Two electrons in an oblate quantum dot

Two electrons in a trap with frequencies 1, 1 and 1.5 have the relative Hamiltonian H = p² + ¼[x² + y² + 2.25z²] + λ/r on ℝ³, in oscillator units, with λ = 14. E₁ ≤ E₂ ≤ … are its singlet levels that are even in z, with angular momentum 0 about that axis.

Bounds, including ρ, are rounded outwards (lower ones down, upper ones up). Gaps come from the printed numbers.

At λ = 0, the levels 1.5(i + ½) + (j + 1), with i even and j = 0, 2, …, begin with 1.75 at (0, 0), 3.75 at (0, 2), 4.75 at (2, 0), 5.75 at (0, 4), 6.75 at (2, 2), 7.75 at (0, 6), 7.75 at (4, 0), 8.75 at (2, 4), 9.75 at (0, 8), 9.75 at (4, 2) and 10.75 at (2, 6). The tangent 14/r ≥ 21/3.09 − 7r²/3.09³ takes 0.9490 off each squared trap frequency, leaving modes 1.1406 and 0.2258. So E₁ ≥ 7.592 from 6.7961 + 0.5 × 1.1406 + 1 × 0.2258 and E₂ ≥ 8.043 from 6.7961 + 0.5 × 1.1406 + 3 × 0.2258.

Trial functions are rᵏ Y(l, m = 0) exp(−0.3r²), with θ the angle from the z axis and |l| ≤ k ≤ D. H sends rᵏ to [l(l + 1) − k(k + 1)]rᵏ⁻² + λrᵏ⁻¹ + (1.2k + 1.8)rᵏ + (−0.11 + 0.3125 cos²θ)rᵏ⁺², and between l = 0, 2 and 4, cos²θ has diagonal 1/3, 11/21, 39/77 and couplings √(4/45) and √(16/245).

Levels rise with λ, and if Eₙ₊₁ ≥ ρ, a state with mean η < ρ and variance σ² proves Eₙ ≥ η − σ²/(ρ − η). So start from E₁₁ ≥ 10.75, and raise λ while the Ritz value of E₁₀ (D = 28) stays under that.
λ | Ritz values just below η | η − σ²/(ρ − η) | from here on
2.25 | 8.67, 8.85, 9.59, 10.53 | 10.7128 − (1.3×10⁻¹⁴)/(10.75 − 10.7128) | E₁₀ ≥ 10.712
2.5 | 7.80, 8.77, 8.96, 9.68 | 10.6108 − (2.3×10⁻¹⁵)/(10.712 − 10.6108) | E₉ ≥ 10.61
4.75 | 7.96, 8.68, 9.65, 9.90 | 10.5058 − (3.8×10⁻¹⁶)/(10.61 − 10.5058) | E₈ ≥ 10.505
6.25 | 7.72, 8.57, 9.25, 10.22 | 10.4520 − (7.8×10⁻¹⁶)/(10.505 − 10.4520) | E₇ ≥ 10.451
6.75 | 7.09, 7.92, 8.76, 9.44 | 10.4088 − (6.4×10⁻¹⁶)/(10.451 − 10.4088) | E₆ ≥ 10.408
9.25 | 6.61, 8.10, 8.87, 9.68 | 10.33904 − (6.26×10⁻¹⁷)/(10.408 − 10.33904) | E₅ ≥ 10.339
11 | 7.26, 8.76, 9.50 | 10.2914 − (7.7×10⁻¹⁷)/(10.339 − 10.2914) | E₄ ≥ 10.291
13.25 | 8.05, 9.57 | 10.2655 − (5.2×10⁻¹⁸)/(10.291 − 10.2655) | E₃ ≥ 10.265

At λ = 14, take ρ = 10.265. On the lowest two Ritz vectors, each negative eigenvalue μ of H − ρ against (H − ρ)² gives one of Lehmann's lower bounds ρ + 1/μ, from E₂ down. E₁'s gap is relative to its Coulomb shift 6.55.
D | functions | E₂ | E₁ | σ² for E₁ | gap | time
4 | 9 | [8.36, 10.16] | [−7.79, 8.36] | 0.44 | 247% | 9 ms
6 | 16 | [8.96, 9.87] | [8.273, 8.305] | 0.026 | 0.49% | 10 ms
8 | 25 | [9.766, 9.830] | [8.30115, 8.30166] | 0.00095 | 0.0078% | 10 ms
12 | 49 | [9.82630, 9.82642] | [8.30156935, 8.30156976] | 7.8×10⁻⁷ | 6.3×10⁻⁶% | 30 ms
16 | 81 | [9.826409265, 9.826409363] | [8.301569691, 8.301569693] | 4.4×10⁻¹⁰ | 3.1×10⁻⁸% | 40 ms
Neither 3.75 nor 8.043 could have served as Temple's ρ for E₁. E₁'s trial state has weights 0.7344, 0.2417, 0.0226, 0.0012 in l = 0, 2, 4, 6, and under 0.0001 in each other l.